How strongly is ²⁰²Hg–¹³²Xe bound?

Let ρ = r/(4.2 Å) > 0 be the scaled separation in ²⁰²Hg–¹³²Xe, and u = 1/ρ. At rotational quantum number J, in cm⁻¹,

H = −B d²/dρ² + BJ(J + 1)u² + V, B = 0.01198, V = −147u⁶ − 762u⁸ + 727u¹⁰.

B belongs to the reduced mass 79.79 daltons. V was fitted to counterpoise-corrected CCSD(T) energies in a diffuse triple-zeta basis from 3.8 to 9.4 Å (rms error 2% of the depth), so its coefficients are not the true long-range constants. The rounded numbers define H, whose continuum starts at 0.

Bound the lowest energy E at J = 0, and find the highest J at which H has a negative eigenvalue. All claims are about this model, not about experiment.

Bounds, including the tabulated min U and any figure marked "at least" or "at most", are rounded outwards (lower ones down, upper ones up). The percentages below come from the printed numbers.

V is lowest at u = 0.9820 (r = 4.277 Å), so E ≥ −184.517. The harmonic quantum there is 17.80. For any W(u), H = B(−d/dρ + W)(d/dρ + W) + U at J = 0, with U = V − 0.01198(W² + u² dW/du), so E ≥ min U. The wall 727u¹⁰ keeps U bounded below only if W has degree at most 5, with a top coefficient of at most 247 in size. With a constant and one power, the bounds and their slack (the distance to the best upper bound below, −175.73836) are:

W | min U | slack/zero-point energy (8.78)
123 − 126u | −183.1 | 84%
123 − 130u² | −181.7 | 68%
122 − 130u³ | −180.2 | 51%
122 − 134u⁴ | −178.8 | 35%
121.6 − 136u⁵ | −177.3 | 18%

The best of these has U ≈ −177.143 + 396.241u⁵ − 138.854u⁶ − 762.000u⁸ + 505.418u¹⁰, with minima −177.14 at u = 0 and −177.29 at u = 0.98. Each row below adds the power for which the search found the highest bound (the time is for its last solution alone):

added | W | min U | slack | time
u³ | 105.8246 + 111.758u³ − 235.456u⁵ | −175.7400 | 0.019% | 300 ms
u² | 114.7289 − 46.44596u² + 159.2131u³ − 245.37075u⁵ | −175.73929 | 0.011% | 400 ms
u⁴ | 121.1161 − 87.0805u² + 216.04768u³ − 23.64977u⁴ − 244.30889u⁵ | −175.73895 | 0.0067% | 200 ms

From above, ρ^765 exp(−746.7ρ) has ⟨uⁿ⟩ = 1493.4ⁿ(1530 − n)!/1530!. Its kinetic energy is 4.3686 and ⟨V⟩ = −128.3774 − 639.4309 + 587.7349, so E ≤ −175.704. With the same exponential, Ritz's method gives −175.73812 with ρ^764 to ρ^767 and −175.73836 with ρ^762 to ρ^771. The dissociation energy of ²⁰²Hg–¹³²Xe thus lies in [175.73836, 175.73895] cm⁻¹, at least 95.2% of the well's depth. The harmonic level, min V plus half the quantum or −175.617, is too high by at least 0.12.

Rotation unbinds the pair once 0.01198J(J + 1) + U/u² ≥ 0 everywhere. With W = 0, V/u² ≥ −197.586, which rules out J ≥ 128. With W = 125.9u − 159u⁵,

U/u² ≈ −191.4010 + 342.1578u⁴ − 762.0000u⁶ + 424.1336u⁸ ≥ −191.4779,

and 0.01198·126·127 = 191.70396 rules out J ≥ 126. At J = 125, 60 powers of ρ give an energy of at most −1.60. So the last bound rotational level of ²⁰²Hg–¹³²Xe has J = 125.

Gaps and ratios use the printed bounds unless stated. Intermediate decimals and uncertified values are each rounded from full precision, but the harmonic level uses the printed min V and quantum. The final lower bound is that of the W with 5 adjustable terms.